# Aronszajn's intermediate Hamiltonians, which keep a few squares of a positive perturbation: 6 electrons in 5 orbitals of [H···H···SiH₃]⁻ with H1 0.78 Å from H2 and 2.75 Å from Si

The reacting complex [H···H···SiH₃]⁻, with H1 0.78 Å from H2 and 2.75 Å from Si, in a straight line. Bond lengths in Å: Si–H6 1.46. We keep 6 electrons in 5 localized RHF/def2-SVP orbitals, and freeze the other 14. Filled in the mean field: 1 = σ(Si–H6), 2 = sp(Si), 3 = σ(H1–H2). Empty: 4 = σ*(Si–H6), 5 = σ*(H1–H2). The exchange integrals (pq|pq) listed below are rounded up, to keep the repulsion positive.

H = Σ h_pq E_pq + ½ Σ (pq|rs) (E_pq E_rs − δ_qr E_ps), where E_pq = a†_p↑ a_q↑ + a†_p↓ a_q↓. It is defined by these rounded integrals, in units of 5 millihartree, with h_pq = h_qp and (pq|rs) = (qp|rs) = (rs|pq). Any others are zero.
h11 = −344, h22 = −288, h33 = −346, h44 = −217, h55 = −217, h12 = −21, h13 = 1, h14 = 2, h15 = 3, h23 = −9, h24 = −16, h25 = −3, h35 = −22, h45 = 5
(11|11) = 116, (11|22) = 56, (11|33) = 28, (11|44) = 95, (11|55) = 31, (22|22) = 80, (22|33) = 44, (22|44) = 62, (22|55) = 49, (33|33) = 128, (33|44) = 30, (33|55) = 120, (44|44) = 89, (44|55) = 34, (55|55) = 122
(12|12) = 3, (13|13) = 1, (14|14) = 22, (15|15) = 1, (23|23) = 2, (24|24) = 6, (25|25) = 5, (34|34) = 1, (35|35) = 31, (45|45) = 1
(11|12) = 2, (11|14) = −18, (11|15) = 1, (11|24) = 8, (11|25) = −6, (11|35) = 4, (11|45) = −1, (22|12) = 4, (22|14) = 7, (22|15) = −1, (22|23) = 2, (22|24) = 2, (22|25) = −6, (22|35) = 8, (22|45) = −1, (33|12) = 1, (33|14) = 2, (33|15) = −2, (33|23) = −2, (33|25) = 13, (33|34) = 1, (33|35) = −1, (44|12) = 2, (44|14) = −11, (44|15) = 1, (44|23) = 1, (44|24) = 4, (44|25) = −7, (44|35) = 4, (44|45) = −1, (55|12) = 1, (55|13) = −1, (55|14) = 3, (55|15) = −2, (55|25) = 13, (55|34) = 1, (55|35) = 5
(12|14) = 2, (12|15) = −1, (12|24) = 3, (12|25) = −1, (12|45) = −1, (14|15) = −1, (14|24) = −1, (14|25) = −1, (14|35) = 1, (14|45) = 1, (15|24) = −1, (23|35) = 5, (24|45) = −1

Proved bounds are rounded outwards, and the gaps between them come from the printed numbers. Means, estimates and other approximate numbers below are rounded one at a time, so a list of them can miss its exact total in the last digit, and one that shows as zero may just be small.

Let E be the lowest energy of 6 electrons in a singlet. The plan is to write H = B + V, where B's spectrum is known and V is positive, and then to keep just enough of V. We use the whole space to decide what to keep. But the proof needs V's action on only a few states, so it also works when there are infinitely many, provided that B has only finitely many levels, and no continuum, below E. Write n1 = E_11, T12 = E_12 + E_21 and so on.

## A trial state

H is small enough to diagonalize numerically, so we use the ground state and its energy to choose a short trial state, allowing up to nine configurations and 30 determinants in all. For an upper bound, mix these configurations, where |↑↓220⟩ means a†_1↑ a†_2↓ a†_3↑ a†_3↓ a†_4↑ a†_4↓ acting on the vacuum, and so on:
φ1 = |22200⟩
φ2 = |22002⟩
φ3 = |02220⟩
φ4 = |20220⟩
φ5 = |20202⟩
φ6 = |02022⟩
φ7 = |↑↓220⟩ − |↓↑220⟩
φ8 = |↑22↓0⟩ − |↓22↑0⟩
φ9 = |2↑20↓⟩ − |2↓20↑⟩
The determinant |22200⟩ has the energy −2·344 − 2·288 − 2·346 + 116 + 80 + 128 + 4·56 + 4·28 + 4·44 − 2·3 − 2·1 − 2·2 = −1132. By the Slater–Condon rules, the lower triangle of ⟨φi|H + 1132|φj⟩ is
φ1: 0
φ2: 31, 278
φ3: 22, 0, 253
φ4: 6, 0, 3, 215
φ5: 5, 2, 0, 1, 334
φ6: 0, 22, 31, 0, 0, 535
φ7: 2, 0, −20, −24, 0, 0, 390
φ8: −2, 0, 12, −6, 0, 0, 12, 282
φ9: 2, −10, 0, −2, 40, 0, −2, −2, 240
Take ψ = 100 φ1 − 11 φ2 − 9 φ3 − 3 φ4 − φ5 + φ6 − φ7 + φ8 − φ9. Then ⟨ψ|H + 1132|ψ⟩ = −57443 and ⟨ψ|ψ⟩ = 10219, so E ≤ −1132 − 57443/10219 ≤ −1137.62.

## Choosing the solvable part

Taking V to be the whole repulsion would leave a lowest energy of about −1971, which is far too low. So put only the repulsion of the density's fluctuation into V. That is ½ Σ (pq|rs) δE_pq δE_rs, with each δE measured from its mean in φ1, and an exact Cholesky factorization shows that it is a sum of squares. What it leaves of H is
−1160 − 15.5 n1 + 24 n2 − 27.5 n3 + 97.5 n4 + 103 n5 − 9.5 T12 + T13 − 3 T14 − 0.5 T15 − 9 T23 − 6 T25 + 1.5 T34 − 2 T35 + 2 T45
Squaring a_p ± a_q and its adjoint bounds each ±T_pq by n_p + n_q, by 4 − n_p − n_q, and so by 2. Use the first if φ1 has fewer than two electrons in p and q, the second if it has more, and otherwise 2. Putting those squares into V too leaves
B = −1264 − 5 n1 + 42.5 n2 − 17.5 n3 + 95.5 n4 + 101 n5

From here on, measure energies from −1132, so that the upper bound from ψ is −5.62. With the occupations written in a row, the lowest of B's 50 singlet levels are
−92 for 22200, −39 for 21210, −33.5 for 21201, 8.5 for 12210, 14 for 20220, 14 for 12201
Each square that we keep will have rank one, so adding it to B can lift only one level past a given energy. So a tight bound needs a square for each level of B below E. If no level lies between E and the energy of ψ, that is three squares.

## Keeping one square

Since V = H − B is positive, the Cauchy–Schwarz inequality gives V ≥ V|ψ⟩⟨ψ|V/⟨ψ|V|ψ⟩. More generally, for several states u,
V ≥ Σ V|u_j⟩ (S⁻¹)_jk ⟨u_k|V, with S_jk = ⟨u_j|V|u_k⟩,
because the difference is (1 − R)† V (1 − R), for R = Σ |u_j⟩ (S⁻¹)_jk ⟨u_k|V. Call B plus the right-hand side H′. It acts on each u just as H does, so it is best to start with a good trial state.
For the normalized ψ, V has a mean of about 81.8, and Vψ has a length of about 87.7, with 95% of its weight on 22200 and 3.5% on 22002, leaving out any smaller parts.

The lowest levels of H′ are now about −39.00, −33.50 and −6.04. In its lowest state, the part of V that has been left out has a mean of about 130.00.

## The second square

Let w be the lowest state of H′, normalized, and V′ the part of V that is left out. Adding a state χ to the u raises the energy of w by ⟨χ|V′|w⟩²/⟨χ|V′|χ⟩, but the lowest level can't rise past the present second one. For each new square, we evaluate that formula for every configuration of up to six determinants that the u don't already span. The leading candidates are those in the top three, either by that formula or by their weight in w. Here are the leading candidates out of 50 configurations, with computed values.

|22200⟩: weight 0.000 in w, raises its energy by 0.00, new lowest level −39.00
|22002⟩: weight 0.000 in w, raises its energy by 0.00, new lowest level −39.00
|2↑2↓0⟩ − |2↓2↑0⟩: weight 1.000 in w, raises its energy by 130.00, new lowest level −33.50
|2↑0↓2⟩ − |2↓0↑2⟩: weight 0.000 in w, raises its energy by 5.59, new lowest level −35.82
|↑↓220⟩ − |↓↑220⟩: weight 0.000 in w, raises its energy by 3.63, new lowest level −37.51

Take χ1 = |2↑2↓0⟩ − |2↓2↑0⟩. For the normalized χ1, V has a mean of about 130.0, and Vχ1 has a length of about 136.3, with 91% of its weight on 21210, 5.2% on 21012 and 2.6% on 11220, leaving out any smaller parts.

The lowest levels of H′ are now about −33.50, −6.04 and 8.11. In its lowest state, the part of V that has been left out has a mean of about 153.36.

## The third square

|22200⟩: weight 0.000 in w, raises its energy by 0.96, new lowest level −33.05
|22002⟩: weight 0.000 in w, raises its energy by 0.38, new lowest level −33.29
|2↑20↓⟩ − |2↓20↑⟩: weight 0.999 in w, raises its energy by 153.36, new lowest level −6.04
|20202⟩: weight 0.000 in w, raises its energy by 2.59, new lowest level −33.10
|0↑22↓⟩ − |0↓22↑⟩: weight 0.000 in w, raises its energy by 2.38, new lowest level −32.34

Take χ2 = |2↑20↓⟩ − |2↓20↑⟩. For the normalized χ2, V has a mean of about 153.5, and Vχ2 has a length of about 158.8, with 93% of its weight on 21201, 3.2% on 20202 and 1.9% on 01221, leaving out any smaller parts.

The lowest levels of H′ are now about −6.04, 8.10 and 13.58. In its lowest state, the part of V that has been left out has a mean of about 2.43.
The lowest level is now within about 12% of the upper bound, which is our rule for stopping.

## Proving the bound

Completing squares in two different orders shows that the number of levels of H′ below L is the number of levels of B below L, less the number of negative eigenvalues of the Weinstein–Aronszajn matrix
W_jk = S_jk + ⟨u_j|V (B − L)⁻¹ V|u_k⟩.
Take L = −6.04, which has three levels of B below it. With the states as written, and not normalized, the lower triangle of W is about
ψ: −26.2
χ1: 95.8, −724
χ2: −115, −54.6, −1330
Gaussian elimination in exact arithmetic, on the unrounded matrix, gives pivots of about −26, −374 and −221, of which three are negative. So H′ has no level below L, and E ≥ −1132 − 6.04 = −1138.04.

## Result

So −1138.04 ≤ E ≤ −1137.62 is proved for this Hamiltonian. The window is 0.42 wide (about 2.1 millihartree), against the 5.62 by which the upper bound lies below the mean-field determinant. Diagonalizing in floating point gives E ≈ −1137.71, which isn't part of the proof.

# The same method for 6 electrons in 5 orbitals of [H···H···SiH₃]⁻ with H1 0.82 Å from H2 and 2.16 Å from Si

The reacting complex [H···H···SiH₃]⁻, with H1 0.82 Å from H2 and 2.16 Å from Si, in a straight line. Bond lengths in Å: Si–H6 1.46. We keep 6 electrons in 5 localized RHF/def2-SVP orbitals, and freeze the other 14. Filled in the mean field: 1 = σ(Si–H6), 2 = sp(Si), 3 = σ(H1–H2). Empty: 4 = σ*(Si–H6), 5 = σ*(H1–H2). The exchange integrals (pq|pq) listed below are rounded up, to keep the repulsion positive.

H = Σ h_pq E_pq + ½ Σ (pq|rs) (E_pq E_rs − δ_qr E_ps), where E_pq = a†_p↑ a_q↑ + a†_p↓ a_q↓. It is defined by these rounded integrals, in millihartree, with h_pq = h_qp and (pq|rs) = (qp|rs) = (rs|pq). Any others are zero.
h11 = −1764, h22 = −1573, h33 = −1794, h44 = −1144, h55 = −1180, h12 = −113, h13 = 13, h14 = 4, h15 = 33, h23 = −127, h24 = −80, h25 = −46, h34 = 2, h35 = −143, h45 = 33
(11|11) = 579, (11|22) = 282, (11|33) = 159, (11|44) = 476, (11|55) = 189, (22|22) = 413, (22|33) = 270, (22|44) = 310, (22|55) = 315, (33|33) = 624, (33|44) = 175, (33|55) = 574, (44|44) = 444, (44|55) = 207, (55|55) = 591
(12|12) = 13, (13|13) = 1, (14|14) = 108, (15|15) = 4, (23|23) = 13, (24|24) = 28, (25|25) = 43, (34|34) = 1, (35|35) = 143, (45|45) = 5
(11|12) = 13, (11|13) = 3, (11|14) = −92, (11|15) = 5, (11|23) = 2, (11|24) = 37, (11|25) = −41, (11|34) = −2, (11|35) = 25, (11|45) = −11, (22|12) = 17, (22|13) = −3, (22|14) = 37, (22|15) = −9, (22|23) = 21, (22|24) = 10, (22|25) = −26, (22|34) = −1, (22|35) = 54, (22|45) = −5, (33|12) = 5, (33|13) = −7, (33|14) = 14, (33|15) = −13, (33|23) = 6, (33|24) = 1, (33|25) = 93, (33|34) = 2, (33|35) = −8, (33|45) = −4, (44|12) = 10, (44|13) = 2, (44|14) = −58, (44|15) = 3, (44|23) = 5, (44|24) = 21, (44|25) = −43, (44|34) = −1, (44|35) = 29, (44|45) = −6, (55|12) = 6, (55|13) = −7, (55|14) = 19, (55|15) = −14, (55|23) = 21, (55|24) = 3, (55|25) = 87, (55|34) = 2, (55|35) = 43, (55|45) = −4
(12|13) = −1, (12|14) = 7, (12|15) = −5, (12|23) = 1, (12|24) = 14, (12|25) = −4, (12|34) = −1, (12|35) = 1, (12|45) = −5, (13|14) = −2, (13|15) = 1, (13|23) = −1, (13|24) = −1, (13|25) = −2, (13|35) = −3, (14|15) = −4, (14|23) = 1, (14|24) = −6, (14|25) = −7, (14|34) = 1, (14|35) = 5, (14|45) = 4, (15|23) = −2, (15|24) = −5, (15|25) = −2, (15|35) = −3, (15|45) = 2, (23|25) = 5, (23|35) = 38, (24|25) = −3, (24|34) = −1, (24|35) = 1, (24|45) = −10, (25|35) = 4, (34|35) = −1, (34|45) = 1, (35|45) = 1

Let E be the lowest energy of 6 electrons in a singlet.

## A trial state

H is small enough to diagonalize numerically, so we use the ground state and its energy to choose a short trial state, allowing up to nine configurations and 30 determinants in all. For an upper bound, mix these configurations, where |↑↓220⟩ means a†_1↑ a†_2↓ a†_3↑ a†_3↓ a†_4↑ a†_4↓ acting on the vacuum, and so on:
φ1 = |22200⟩
φ2 = |22002⟩
φ3 = |02220⟩
φ4 = |20202⟩
φ5 = |20220⟩
φ6 = |↑↓220⟩ − |↓↑220⟩
φ7 = |02022⟩
φ8 = |↑↓2↑↓⟩ − |↑↓2↓↑⟩ − |↓↑2↑↓⟩ + |↓↑2↓↑⟩
The determinant |22200⟩ has the energy −2·1764 − 2·1573 − 2·1794 + 579 + 413 + 624 + 4·282 + 4·159 + 4·270 − 2·13 − 2·1 − 2·13 = −5856. By the Slater–Condon rules, the lower triangle of ⟨φi|H + 5856|φj⟩ is
φ1: 0
φ2: 143, 1429
φ3: 108, 0, 1251
φ4: 43, 13, 0, 1566
φ5: 28, 0, 13, 5, 1119
φ6: 12, 0, −118, 0, −126, 1968
φ7: 0, 108, 143, 0, 0, 0, 2686
φ8: 24, 0, −6, −6, −10, 30, 0, 4538
Take ψ = 200 φ1 − 20 φ2 − 17 φ3 − 5 φ4 − 5 φ5 − 2 φ6 + 2 φ7 − φ8. Then ⟨ψ|H + 5856|ψ⟩ = −1040274 and ⟨ψ|ψ⟩ = 40755, so E ≤ −5856 − 1040274/40755 ≤ −5881.5.

## Choosing the solvable part

Taking V to be the whole repulsion would leave a lowest energy of about −10364, which is far too low. So put only the repulsion of the density's fluctuation into V. That is ½ Σ (pq|rs) δE_pq δE_rs, with each δE measured from its mean in φ1, and an exact Cholesky factorization shows that it is a sum of squares. What it leaves of H is
−6076 − 76.5 n1 + 102 n2 − 79 n3 + 485 n4 + 583 n5 − 53.5 T12 + 1.5 T13 − 11 T14 + 5 T15 − 83.5 T23 − 3 T24 − 36 T25 − 22 T35 + 2 T45
Squaring a_p ± a_q and its adjoint bounds each ±T_pq by n_p + n_q, by 4 − n_p − n_q, and so by 2. Use the first if φ1 has fewer than two electrons in p and q, the second if it has more, and otherwise 2. Putting those squares into V too leaves
B = −6784 − 21.5 n1 + 239 n2 + 6 n3 + 483 n4 + 581 n5

From here on, measure energies from −5856, so that the upper bound from ψ is −25.5. With the occupations written in a row, the lowest of B's 50 singlet levels are
−481 for 22200, −237 for 21210, −139 for 21201, −4 for 22110, 7 for 20220, 23.5 for 12210
Each square that we keep will have rank one, so adding it to B can lift only one level past a given energy. So a tight bound needs a square for each level of B below E. If no level lies between E and the energy of ψ, that is three squares.

## Keeping one square

For the normalized ψ, V has a mean of about 436, and Vψ has a length of about 460, with 96% of its weight on 22200 and 2.1% on 22002, leaving out any smaller parts.

The lowest levels of H′ are now about −237.0, −139.0 and −26.8. In its lowest state, the part of V that has been left out has a mean of about 705.9.

## The second square

Here are the leading candidates out of 50 configurations, with computed values.

|22200⟩: weight 0.000 in w, raises its energy by 0.1, new lowest level −237.0
|22002⟩: weight 0.000 in w, raises its energy by 0.0, new lowest level −237.0
|2↑2↓0⟩ − |2↓2↑0⟩: weight 1.000 in w, raises its energy by 705.9, new lowest level −139.0
|2↑0↓2⟩ − |2↓0↑2⟩: weight 0.000 in w, raises its energy by 20.8, new lowest level −226.1
|↑↓220⟩ − |↓↑220⟩: weight 0.000 in w, raises its energy by 16.6, new lowest level −230.5

Take χ1 = |2↑2↓0⟩ − |2↓2↑0⟩. For the normalized χ1, V has a mean of about 706, and Vχ1 has a length of about 738, with 91% of its weight on 21210, 3.8% on 21012 and 2.2% on 11220, leaving out any smaller parts.

The lowest levels of H′ are now about −139.0, −26.8 and −9.9. In its lowest state, the part of V that has been left out has a mean of about 778.0.

## The third square

|22200⟩: weight 0.000 in w, raises its energy by 0.2, new lowest level −138.9
|22002⟩: weight 0.000 in w, raises its energy by 3.9, new lowest level −137.1
|2↑20↓⟩ − |2↓20↑⟩: weight 1.000 in w, raises its energy by 778.0, new lowest level −26.8
|20202⟩: weight 0.000 in w, raises its energy by 18.4, new lowest level −135.4
|0↑22↓⟩ − |0↓22↑⟩: weight 0.000 in w, raises its energy by 11.5, new lowest level −133.4

Take χ2 = |2↑20↓⟩ − |2↓20↑⟩. For the normalized χ2, V has a mean of about 778, and Vχ2 has a length of about 810, with 92% of its weight on 21201, 3.8% on 20202 and 1.8% on 01221, leaving out any smaller parts.

The lowest levels of H′ are now about −26.8, −9.9 and 6.8. In its lowest state, the part of V that has been left out has a mean of about 7.7.
The lowest level is now within about 12% of the upper bound, which is our rule for stopping.

## Proving the bound

Take L = −26.9, which has three levels of B below it. With the states as written, and not normalized, the lower triangle of W is about
ψ: −3161
χ1: 1099, −2397
χ2: −724, −31.0, −8807
Gaussian elimination in exact arithmetic, on the unrounded matrix, gives pivots of about −3161, −2014 and −8601, of which three are negative. So H′ has no level below L, and E ≥ −5856 − 26.9 = −5882.9.

## Result

So −5882.9 ≤ E ≤ −5881.5 is proved for this Hamiltonian. The window is 1.4 millihartree wide, against the 25.5 by which the upper bound lies below the mean-field determinant. Diagonalizing in floating point gives E ≈ −5881.8, which isn't part of the proof.

# The same method for 6 electrons in 5 orbitals of [H···H···SiH₃]⁻ with H1 1.01 Å from H2 and 1.69 Å from Si

The reacting complex [H···H···SiH₃]⁻, with H1 1.01 Å from H2 and 1.69 Å from Si, in a straight line. Bond lengths in Å: Si–H6 1.46. We keep 6 electrons in 5 localized RHF/def2-SVP orbitals, and freeze the other 14. Filled in the mean field: 1 = σ(Si–H6), 2 = σ(H1–Si), 3 = σ(H1–H2). Empty: 4 = σ*(Si–H6), 5 = σ*(H2–H1–Si). The exchange integrals (pq|pq) listed below are rounded up, to keep the repulsion positive.

H = Σ h_pq E_pq + ½ Σ (pq|rs) (E_pq E_rs − δ_qr E_ps), where E_pq = a†_p↑ a_q↑ + a†_p↓ a_q↓. It is defined by these rounded integrals, in millihartree, with h_pq = h_qp and (pq|rs) = (qp|rs) = (rs|pq). Any others are zero.
h11 = −1806, h22 = −1828, h33 = −1646, h44 = −1194, h55 = −1270, h12 = −105, h13 = 34, h14 = −3, h15 = −60, h23 = −220, h24 = −75, h25 = 106, h34 = 13, h35 = 139, h45 = −44
(11|11) = 580, (11|22) = 281, (11|33) = 170, (11|44) = 475, (11|55) = 233, (22|22) = 479, (22|33) = 309, (22|44) = 312, (22|55) = 422, (33|33) = 542, (33|44) = 186, (33|55) = 460, (44|44) = 443, (44|55) = 255, (55|55) = 533
(12|12) = 11, (13|13) = 2, (14|14) = 108, (15|15) = 8, (23|23) = 23, (24|24) = 25, (25|25) = 85, (34|34) = 2, (35|35) = 104, (45|45) = 10
(11|12) = 20, (11|13) = 3, (11|14) = −92, (11|15) = −4, (11|23) = −5, (11|24) = 34, (11|25) = 43, (11|34) = −6, (11|35) = −36, (11|45) = 20, (22|12) = 10, (22|13) = −10, (22|14) = 39, (22|15) = 20, (22|23) = 36, (22|24) = 9, (22|25) = −19, (22|34) = −3, (22|35) = −78, (22|45) = 9, (33|12) = −2, (33|13) = −11, (33|14) = 15, (33|15) = 17, (33|23) = 34, (33|24) = 1, (33|25) = −100, (33|34) = 1, (33|35) = 53, (33|45) = 6, (44|12) = 13, (44|13) = 1, (44|14) = −58, (44|15) = −2, (44|23) = −3, (44|24) = 18, (44|25) = 43, (44|34) = −4, (44|35) = −40, (44|45) = 11, (55|13) = −13, (55|14) = 28, (55|15) = 22, (55|23) = 59, (55|24) = 4, (55|25) = −108, (55|34) = −1, (55|35) = −53, (55|45) = 7
(12|13) = −2, (12|14) = 3, (12|15) = 6, (12|23) = −2, (12|24) = 13, (12|25) = 8, (12|34) = −2, (12|45) = 7, (13|14) = −3, (13|15) = −3, (13|23) = −3, (13|24) = −2, (13|25) = 5, (13|34) = 1, (13|35) = 3, (13|45) = −2, (14|15) = 7, (14|24) = −4, (14|25) = 7, (14|34) = 3, (14|35) = −7, (14|45) = −7, (15|23) = 4, (15|24) = 7, (15|25) = −7, (15|34) = −2, (15|35) = −5, (15|45) = 5, (23|24) = −1, (23|25) = −35, (23|34) = −1, (23|35) = −32, (23|45) = 1, (24|25) = 3, (24|34) = −3, (24|35) = −1, (24|45) = 13, (25|35) = 18, (25|45) = −1, (34|35) = 2, (34|45) = −3

Let E be the lowest energy of 6 electrons in a singlet.

## A trial state

H is small enough to diagonalize numerically, so we use the ground state and its energy to choose a short trial state, allowing up to nine configurations and 30 determinants in all. For an upper bound, mix these configurations, where |↑↓220⟩ means a†_1↑ a†_2↓ a†_3↑ a†_3↓ a†_4↑ a†_4↓ acting on the vacuum, and so on:
φ1 = |22200⟩
φ2 = |02220⟩
φ3 = |22002⟩
φ4 = |20202⟩
φ5 = |20220⟩
φ6 = |↑↓220⟩ − |↓↑220⟩
φ7 = |↑↓2↑↓⟩ − |↑↓2↓↑⟩ − |↓↑2↑↓⟩ + |↓↑2↓↑⟩
φ8 = |22↑0↓⟩ − |22↓0↑⟩
φ9 = |↑↓202⟩ − |↓↑202⟩
The determinant |22200⟩ has the energy −2·1806 − 2·1828 − 2·1646 + 580 + 479 + 542 + 4·281 + 4·170 + 4·309 − 2·11 − 2·2 − 2·23 = −5991. By the Slater–Condon rules, the lower triangle of ⟨φi|H + 5991|φj⟩ is
φ1: 0
φ2: 108, 1247
φ3: 104, 0, 1311
φ4: 85, 0, 23, 1426
φ5: 25, 11, 0, 10, 1364
φ6: 8, −132, 0, 0, −112, 2136
φ7: −28, 14, 0, 14, 14, 4, 4592
φ8: 4, 0, −208, 70, 0, 0, −4, 1364
φ9: 14, 0, 6, −158, 0, 20, −12, 18, 3348
Take ψ = 200 φ1 − 17 φ2 − 16 φ3 − 11 φ4 − 4 φ5 − 2 φ6 + φ7 − 2 φ8 − φ9. Then ⟨ψ|H + 5991|ψ⟩ = −942623 and ⟨ψ|ψ⟩ = 40704, so E ≤ −5991 − 942623/40704 ≤ −6014.1.

## Choosing the solvable part

Taking V to be the whole repulsion would leave a lowest energy of about −10695, which is far too low. So put only the repulsion of the density's fluctuation into V. That is ½ Σ (pq|rs) δE_pq δE_rs, with each δE measured from its mean in φ1, and an exact Cholesky factorization shows that it is a sum of squares. What it leaves of H is
−6242 − 98.5 n1 − 1.5 n2 + 59.5 n3 + 458 n4 + 590 n5 − 57 T12 + 4 T13 − 13.5 T14 − 5 T15 − 131.5 T23 − T24 + 24 T25 + 0.5 T34 + 37.5 T35 + 11 T45
Squaring a_p ± a_q and its adjoint bounds each ±T_pq by n_p + n_q, by 4 − n_p − n_q, and so by 2. Use the first if φ1 has fewer than two electrons in p and q, the second if it has more, and otherwise 2. Putting those squares into V too leaves
B = −7175 − 37.5 n1 + 187 n2 + 195 n3 + 447 n4 + 579 n5

From here on, measure energies from −5991, so that the upper bound from ψ is −23.1. With the occupations written in a row, the lowest of B's 50 singlet levels are
−495 for 22200, −243 for 22110, −235 for 21210, −111 for 22101, −103 for 21201, −10.5 for 12210, 9 for 22020, 17 for 21120
Each square that we keep will have rank one, so adding it to B can lift only one level past a given energy. So a tight bound needs a square for each level of B below E. If no level lies between E and the energy of ψ, that is five squares.

## Keeping one square

For the normalized ψ, V has a mean of about 457, and Vψ has a length of about 472, with 98% of its weight on 22200, leaving out any smaller parts.

The lowest levels of H′ are now about −243.0, −235.0 and −111.0. In its lowest state, the part of V that has been left out has a mean of about 848.9.

## The second square

Here are the leading candidates out of 50 configurations, with computed values.

|22200⟩: weight 0.000 in w, raises its energy by 0.0, new lowest level −243.0
|22↑↓0⟩ − |22↓↑0⟩: weight 1.000 in w, raises its energy by 848.9, new lowest level −235.3
|2↑2↓0⟩ − |2↓2↑0⟩: weight 0.000 in w, raises its energy by 30.2, new lowest level −242.7
|2↑↓↑↓⟩ − |2↑↓↓↑⟩ − |2↓↑↑↓⟩ + |2↓↑↓↑⟩: weight 0.000 in w, raises its energy by 18.8, new lowest level −238.7

Take χ1 = |22↑↓0⟩ − |22↓↑0⟩. For the normalized χ1, V has a mean of about 849, and Vχ1 has a length of about 895, with 90% of its weight on 22110, 3.9% on 21111 and 3.0% on 21210, leaving out any smaller parts.

The lowest levels of H′ are now about −235.3, −111.0 and −103.0. In its lowest state, the part of V that has been left out has a mean of about 739.4.

## The third square

|22200⟩: weight 0.000 in w, raises its energy by 0.0, new lowest level −235.3
|2↑2↓0⟩ − |2↓2↑0⟩: weight 0.967 in w, raises its energy by 739.4, new lowest level −111.1
|2↑↓↑↓⟩ − |2↑↓↓↑⟩ − |2↓↑↑↓⟩ + |2↓↑↓↑⟩: weight 0.000 in w, raises its energy by 0.8, new lowest level −235.1
|2↑0↓2⟩ − |2↓0↑2⟩: weight 0.000 in w, raises its energy by 8.5, new lowest level −232.2
|↑↓220⟩ − |↓↑220⟩: weight 0.000 in w, raises its energy by 14.7, new lowest level −230.1

Take χ2 = |2↑2↓0⟩ − |2↓2↑0⟩. For the normalized χ2, V has a mean of about 793, and Vχ2 has a length of about 831, with 91% of its weight on 21210, 3.5% on 22110, 1.8% on 11220 and 1.6% on 21012, leaving out any smaller parts.

The lowest levels of H′ are now about −111.1, −103.0 and −28.7. In its lowest state, the part of V that has been left out has a mean of about 791.3.

## The fourth square

|22200⟩: weight 0.000 in w, raises its energy by 0.3, new lowest level −111.0
|22↑0↓⟩ − |22↓0↑⟩: weight 0.999 in w, raises its energy by 791.3, new lowest level −103.3
|22002⟩: weight 0.000 in w, raises its energy by 21.0, new lowest level −106.3
|2↑20↓⟩ − |2↓20↑⟩: weight 0.000 in w, raises its energy by 21.4, new lowest level −110.8

Take χ3 = |22↑0↓⟩ − |22↓0↑⟩. For the normalized χ3, V has a mean of about 793, and Vχ3 has a length of about 828, with 92% of its weight on 22101, 3.2% on 22002, 2.7% on 21201 and 1.7% on 02121, leaving out any smaller parts.

The lowest levels of H′ are now about −103.3, −28.7 and −11.0. In its lowest state, the part of V that has been left out has a mean of about 770.4.

## The fifth square

|22200⟩: weight 0.000 in w, raises its energy by 0.1, new lowest level −103.2
|2↑20↓⟩ − |2↓20↑⟩: weight 0.971 in w, raises its energy by 770.4, new lowest level −28.7
|20202⟩: weight 0.000 in w, raises its energy by 15.7, new lowest level −99.3
|↑22↓0⟩ − |↓22↑0⟩: weight 0.000 in w, raises its energy by 0.1, new lowest level −103.3
|0↑22↓⟩ − |0↓22↑⟩: weight 0.000 in w, raises its energy by 10.4, new lowest level −98.5

Take χ4 = |2↑20↓⟩ − |2↓20↑⟩. For the normalized χ4, V has a mean of about 817, and Vχ4 has a length of about 851, with 92% of its weight on 21201, 2.5% on 22101, 2.2% on 20202 and 1.6% on 01221, leaving out any smaller parts.

The lowest levels of H′ are now about −28.7, −11.1 and 9.0. In its lowest state, the part of V that has been left out has a mean of about 126.4.

## The sixth square

|22200⟩: weight 0.855 in w, raises its energy by 0.9, new lowest level −28.5
|2↑↓20⟩ − |2↓↑20⟩: weight 0.040 in w, raises its energy by 60.2, new lowest level −26.9
|20220⟩: weight 0.001 in w, raises its energy by 11.9, new lowest level −28.3
|↑22↓0⟩ − |↓22↑0⟩: weight 0.085 in w, raises its energy by 59.1, new lowest level −27.2

Take χ5 = |2↑↓20⟩ − |2↓↑20⟩. For the normalized χ5, V has a mean of about 1397, and Vχ5 has a length of about 1463, with 91% of its weight on 21120, 3.6% on 20220 and 3.6% on 22020, leaving out any smaller parts.

The lowest levels of H′ are now about −26.9, −10.7 and 9.4. In its lowest state, the part of V that has been left out has a mean of about 87.5.

## The seventh square

|22200⟩: weight 0.866 in w, raises its energy by 0.2, new lowest level −26.9
|22020⟩: weight 0.004 in w, raises its energy by 6.7, new lowest level −26.8
|↑22↓0⟩ − |↓22↑0⟩: weight 0.110 in w, raises its energy by 76.7, new lowest level −25.2
|↑20↓2⟩ − |↓20↑2⟩: weight 0.000 in w, raises its energy by 1.0, new lowest level −26.6
|02220⟩: weight 0.006 in w, raises its energy by 0.4, new lowest level −26.8

Take χ6 = |↑22↓0⟩ − |↓22↑0⟩. For the normalized χ6, V has a mean of about 706, and Vχ6 has a length of about 723, with 95% of its weight on 12210 and 2.1% on 12012, leaving out any smaller parts.

The lowest levels of H′ are now about −25.2, 9.4 and 24.3. In its lowest state, the part of V that has been left out has a mean of about 13.4.
The lowest level is now within about 12% of the upper bound, which is our rule for stopping.

## Proving the bound

Take L = −25.2, which has five levels of B below it. With the states as written, and not normalized, the lower triangle of W is about
ψ: 156358
χ1: −1452, −4574
χ2: −7336, −2049, −3972
χ3: −3823, −264, −72.7, −13317
χ4: −778, −31.4, −208, −5153, −15707
χ5: 97197, −1113, −222, −567, −29.9, 102991
χ6: −69664, −359, 4969, −980, 567, −437, 69172
Gaussian elimination in exact arithmetic, on the unrounded matrix, gives pivots of about 156358, −4588, −3340, −13387, −13705, 48698 and −1959, of which five are negative. So H′ has no level below L, and E ≥ −5991 − 25.2 = −6016.2.

## Result

So −6016.2 ≤ E ≤ −6014.1 is proved for this Hamiltonian. The window is 2.1 millihartree wide, against the 23.1 by which the upper bound lies below the mean-field determinant. Diagonalizing in floating point gives E ≈ −6014.9, which isn't part of the proof.